Casimir inequalities for a spin-(½, 3/2, ½) Heisenberg strip with three sites and three squares per cell

Each cell n ∈ ℤ has spins aₙ, bₙ and cₙ of lengths ½, 3/2 and ½ (ħ = 1), and

H = Σₙ [2 aₙ·bₙ + aₙ·cₙ + bₙ·bₙ₊₁ + bₙ·cₙ₊₁ + cₙ·bₙ₊₁].

Bound the ground-state energy per cell, e, in exact rationals by adding angular momenta.

Bounds and percentage ranges are rounded outwards (lower ends down, upper ends up). The gap and percentages come from the printed bounds.

Averaged over n, let x = ⟨aₙ·bₙ⟩, y = ⟨aₙ·cₙ⟩, z = ⟨bₙ·bₙ₊₁⟩ and u = ⟨bₙ·cₙ₊₁ + cₙ·bₙ₊₁⟩/2, so that e = 2x + y + z + 2u. A block here is two groups of spins, with one coupling inside each and one between them. The pairs in a group of total length A add up to [A(A + 1) − Σs(s + 1)]/2, and groups of lengths A ≥ B have a scalar product in [−B(A + 1), AB]. A block's lowest level, averaged over its images under the lattice's symmetries, is a linear inequality on the means, and a linear program combines these.

Single bonds give x ≥ −5/4, y ≥ −3/4, z ≥ −15/4 and u ≥ −5/4, so e ≥ −5/2 − 3/4 − 15/4 − 5/2 = −19/2 = −9.5.

Blocks of three spins:
- a₁·(b₁ + c₁) ≥ −½×(2 + 1), so x + y ≥ −3/2 (the last optimum had −2).
- b₂·(b₁ + b₃) ≥ −3/2×(3 + 1), so z ≥ −3 (was −15/4).
- c₂·(b₁ + b₃) ≥ −½×(3 + 1), so u ≥ −1 (was −5/4).
Then e = x + (x + y) + z + 2u ≥ −5/4 − 3/2 − 3 − 2 = −31/4 = −7.75. An optimal point is x = −5/4, y = −1/4, z = −3, u = −1.

Blocks of four spins:
- b₂·(b₁ + a₂ + b₃) ≥ −3/2×(7/2 + 1), so x + 2z ≥ −27/4 (was −29/4).
Then e = (1/2)x + (x + y) + (1/2)(x + 2z) + 2u ≥ −5/8 − 3/2 − 27/8 − 2 = −15/2 = −7.5. An optimal point is x = −5/4, y = −1/4, z = −11/4, u = −1.

Blocks of five spins:
- b₂·(b₁ + c₁ + a₂ + b₃) ≥ −3/2×(4 + 1), so x + 2z + u ≥ −15/2 (was −31/4).
Then e = (1/2)x + (x + y) + (1/2)(x + 2z + u) + (3/2)u ≥ −5/8 − 3/2 − 15/4 − 3/2 = −59/8 = −7.375. An optimal point is x = −5/4, y = −1/4, z = −21/8, u = −1.

Blocks of six spins:
- b₂·(b₁ + c₁ + a₂ + b₃ + c₃) ≥ −3/2×(9/2 + 1), so x + 2z + 2u ≥ −33/4 (was −17/2).
Then e = (1/2)x + (x + y) + (1/2)(x + 2z + 2u) + u ≥ −5/8 − 3/2 − 33/8 − 1 = −29/4 = −7.25. An optimal point is x = −5/4, y = −1/4, z = −5/2, u = −1.

All two-group blocks of up to six among nine consecutive spins (ordered a₁, b₁, c₁, a₂, …), with 18 unknowns, stay at −29/4.

From above, take products of blocks in which two groups at full length are coupled to their least total spin. The projection theorem gives the moments, and a bond between blocks has their product. Periods of 1, 2 and 3 cells were searched.
- Single spins, repeated every two cells: point a₁, b₂, c₂ up and b₁, c₁, a₂ down. Then x = −3/4, y = −1/4, z = −9/4 and u = −3/4, so e ≤ −11/2 = −5.5.
- Pairs: nothing lower was found.
- Up to five spins, repeated every two cells: couple b₁ + c₁ (spin 2) with a₁ to total spin 3/2, pointing up, so that ⟨a₁·b₁⟩ = −9/8, ⟨a₁·c₁⟩ = −3/8, ⟨bᶻ₁⟩ = 27/20, ⟨cᶻ₁⟩ = 9/20 and ⟨aᶻ₁⟩ = −3/10; likewise b₂ + c₂ with a₂, pointing down. Then x = −9/8, y = −3/8, z = −729/400 and u = −243/400, so e ≤ −453/80 = −5.6625.

Numerically, locally translation-invariant density matrices on 9 spins certify e ≥ −6.911 (2 s for the best cluster tried), and a matrix-product state of bond dimension 32 certifies e ≤ −6.678 (2 s). The gap between the rational bounds −29/4 and −453/80 is 1.588, about 24% of |e| ≈ 6.678. By the numerical bounds, the rational lower bound's own error is 21 to 37% of that gap.

The matrix-product state has x = −1.104, y = −0.307, z = −2.420 and u = −0.872 (uncertified). Its excess over −29/4, which includes its own error, is the sum of each inequality's slack times its multiplier:

inequality | slack | multiplier | product
x ≥ −5/4 | 0.146 | 1/2 | 0.073
x + y ≥ −3/2 | 0.089 | 1 | 0.089
x + 2z + 2u ≥ −33/4 | 0.562 | 1/2 | 0.281
u ≥ −1 | 0.128 | 1 | 0.128

These products, from the rounded means, add up to 0.571.

With coupling J on the y, z and u bonds, e = 2x + Jy + Jz + 2Ju. Other blocks then matter too:
- c₂·(b₁ + a₂ + b₃) ≥ −½×(7/2 + 1), so y + 2u ≥ −9/4.

J | optimal x, y, z, u | e ≥
0 to 2 | −5/4, −1/4, −5/2, −1 | −5/2 − (19/4)J
2 to 8 | −3/4, −3/4, −3, −3/4 | −3/2 − (21/4)J